Completing the square for a Morse-like well

(a) A particle on the line has H = −d²/dx² + V with V = (1/2)e^(−4x) − 10e^(−x) (ħ²/2m = 1). E₀ is its lowest energy. Bound E₀ from below by factorizing H, and from above by a trial state.
(b) As in (a), with V = 2e^(−4x) − 10e^(−x).
(c) As in (a), with V = 4e^(−4x) − 10e^(−x).

Bounds are rounded outwards (lower ones down, upper ones up). Gaps, and the percentages by which bounds miss, come from the rounded numbers as printed.

(a) Put y = e^(−x) > 0, so that y′ = −y and V = y⁴/2 − 10y.

For real W(x), integrating ‖ψ′ + Wψ‖² by parts gives H = A†A + U, with A = d/dx + W and U = V + W′ − W². As A†A ≥ 0, E₀ ≥ inf U, and a number lies under U if the difference can be written with no negative term.

With W = ay², U = (1/2 − a²)y⁴ − 2ay² − 10y, and inf U is largest near a = −0.342. For W = −y²/2,
  W′ = y² and W² = y⁴/4
  U = y⁴/4 + y² − 10y
  U + 49/4 = y⁴/4 + y² − 10y + 49/4 = y(y − 2)²(y/4 + 1) + 4(y − 7/4)² ≥ 0
so E₀ ≥ −49/4 = −12.25.

With W = by² + a, U = (1/2 − b²)y⁴ − (2ab + 2b)y² − 10y − a², and inf U is largest near a = 1.46 and b = −0.707. For W = 3/2 − 7y²/10,
  W′ = 7y²/5 and W² = 49y⁴/100 − 21y²/10 + 9/4
  U = y⁴/100 + 7y²/2 − 10y − 9/4
  U + 47/5 = y⁴/100 + 7y²/2 − 10y + 143/20 = (500/143)(y − 143/100)² + y⁴/100 + y²/286 ≥ 0
so E₀ ≥ −47/5 = −9.4.

Upper bound. The mean energy of any trial state is at least E₀. Take ψ = φ = y⁴ e^(−3y), so that ψ′/φ = 3y − 4. Averaging over the normalized φ², ⟨yⁿ⁺¹⟩/⟨yⁿ⟩ = (n + 8)/6, so ⟨y⟩ = 4/3, ⟨y²⟩ = 2 and ⟨y⁴⟩ = 55/9. Then
  kinetic = ⟨9y² − 24y + 16⟩ = 18 − 32 + 16 = 2
  potential = ⟨y⁴/2 − 10y⟩ = 55/18 − 40/3 = −185/18
and E₀ ≤ 2 − 185/18 = −149/18 < −8.277.

So −9.400 ≤ E₀ ≤ −8.277, a gap of 25% of the zero-point energy (4.49). Numerically (uncertified) E₀ ≈ −8.3341. On the same scale the lower bounds −12.250 and −9.400 miss it by 87% and 24%, and the upper by 1.3%. In the numerical state, and for the last W, ⟨A†A⟩ makes up 12% of E₀ + 47/5 and ⟨U + 47/5⟩ the other 88%.

(b) Put y = e^(−x) > 0, so that y′ = −y and V = 2y⁴ − 10y.

With W = ay², U = (2 − a²)y⁴ − 2ay² − 10y, and inf U is largest near a = −0.862. For W = −y²,
  W′ = 2y² and W² = y⁴
  U = y⁴ + 2y² − 10y
  U + 36/5 = y⁴ + 2y² − 10y + 36/5 = y(y − 1)²(y + 2) + 5(y − 6/5)² ≥ 0
so E₀ ≥ −36/5 = −7.2.

With W = by² + a, U = (2 − b²)y⁴ − (2ab + 2b)y² − 10y − a², and inf U is largest near a = 1.05 and b = −1.41. For W = 1 − 7y²/5,
  W′ = 14y²/5 and W² = 49y⁴/25 − 14y²/5 + 1
  U = y⁴/25 + 28y²/5 − 10y − 1
  U + 11/2 = y⁴/25 + 28y²/5 − 10y + 9/2 = (50/9)(y − 9/10)² + y⁴/25 + 2y²/45 ≥ 0
so E₀ ≥ −11/2 = −5.5.

Upper bound. Take ψ = φ = y^(8/3) e^(−10y/3), so that ψ′/φ = 10y/3 − 8/3. Averaging over the normalized φ², ⟨yⁿ⁺¹⟩/⟨yⁿ⟩ = (3n + 16)/20, so ⟨y⟩ = 4/5, ⟨y²⟩ = 19/25 and ⟨y⁴⟩ = 209/200. Then
  kinetic = ⟨100y²/9 − 160y/9 + 64/9⟩ = 76/9 − 128/9 + 64/9 = 4/3
  potential = ⟨2y⁴ − 10y⟩ = 209/100 − 8 = −591/100
and E₀ ≤ 4/3 − 591/100 = −1373/300 < −4.576.

So −5.500 ≤ E₀ ≤ −4.576, a gap of 27% of the zero-point energy (3.45). Numerically (uncertified) E₀ ≈ −4.6276. On the same scale the lower bounds −7.200 and −5.500 miss it by 75% and 25%, and the upper by 1.5%. In the numerical state, and for the last W, ⟨A†A⟩ makes up 13% of E₀ + 11/2 and ⟨U + 11/2⟩ the other 87%.

(c) Put y = e^(−x) > 0, so that y′ = −y and V = 4y⁴ − 10y.

With W = ay², U = (4 − a²)y⁴ − 2ay² − 10y, and inf U is largest near a = −1.37. For W = −y²,
  W′ = 2y² and W² = y⁴
  U = 3y⁴ + 2y² − 10y
  U + 11/2 = 3y⁴ + 2y² − 10y + 11/2 = 3(y² − 2/3)² + 6(y − 5/6)² ≥ 0
so E₀ ≥ −11/2 = −5.5.

With W = by² + a, U = (4 − b²)y⁴ − (2ab + 2b)y² − 10y − a², and inf U is largest near a = 0.883 and b = −2.00. For W = 1 − 2y²,
  W′ = 4y² and W² = 4y⁴ − 4y² + 1
  U = 8y² − 10y − 1
  U + 33/8 = 8y² − 10y + 25/8 = 8(y − 5/8)² ≥ 0
so E₀ ≥ −33/8 = −4.125.

With W = ky² + by + a, U = (4 − k²)y⁴ − 2bky³ − (2ak + b² + 2k)y² − (2ab + b + 10)y − a², and inf U is largest near a = 1.75, b = −1.70 and k = −1.51. For W = −3y²/2 − 43y/25 + 44/25,
  W′ = 3y² + 43y/25 and W² = 9y⁴/4 + 129y³/25 − 1451y²/625 − 3784y/625 + 1936/625
  U = 7y⁴/4 − 129y³/25 + 3326y²/625 − 1391y/625 − 1936/625
  U + 2139/625 = (y − 2/5)²[(7/4)(y − 188/175)² + 181/17500] + 9y²/2500 ≥ 0
so E₀ ≥ −2139/625 > −3.423.

Upper bound. Take ψ = φ = y^(5/2) e^(−4y), so that ψ′/φ = 4y − 5/2. Averaging over the normalized φ², ⟨yⁿ⁺¹⟩/⟨yⁿ⟩ = (n + 5)/8, so ⟨y⟩ = 5/8, ⟨y²⟩ = 15/32 and ⟨y⁴⟩ = 105/256. Then
  kinetic = ⟨16y² − 20y + 25/4⟩ = 15/2 − 25/2 + 25/4 = 5/4
  potential = ⟨4y⁴ − 10y⟩ = 105/64 − 25/4 = −295/64
and E₀ ≤ 5/4 − 295/64 = −215/64 < −3.359.

So −3.423 ≤ E₀ ≤ −3.359, a gap of 2.1% of the zero-point energy (3.02). Numerically (uncertified) E₀ ≈ −3.3962. On the same scale the lower bounds −5.500, −4.125 and −3.423 miss it by 70%, 24% and 0.89%, and the upper by 1.2%. In the numerical state, and for the last W, ⟨A†A⟩ makes up 1% of E₀ + 2139/625 and ⟨U + 2139/625⟩ the other 99%.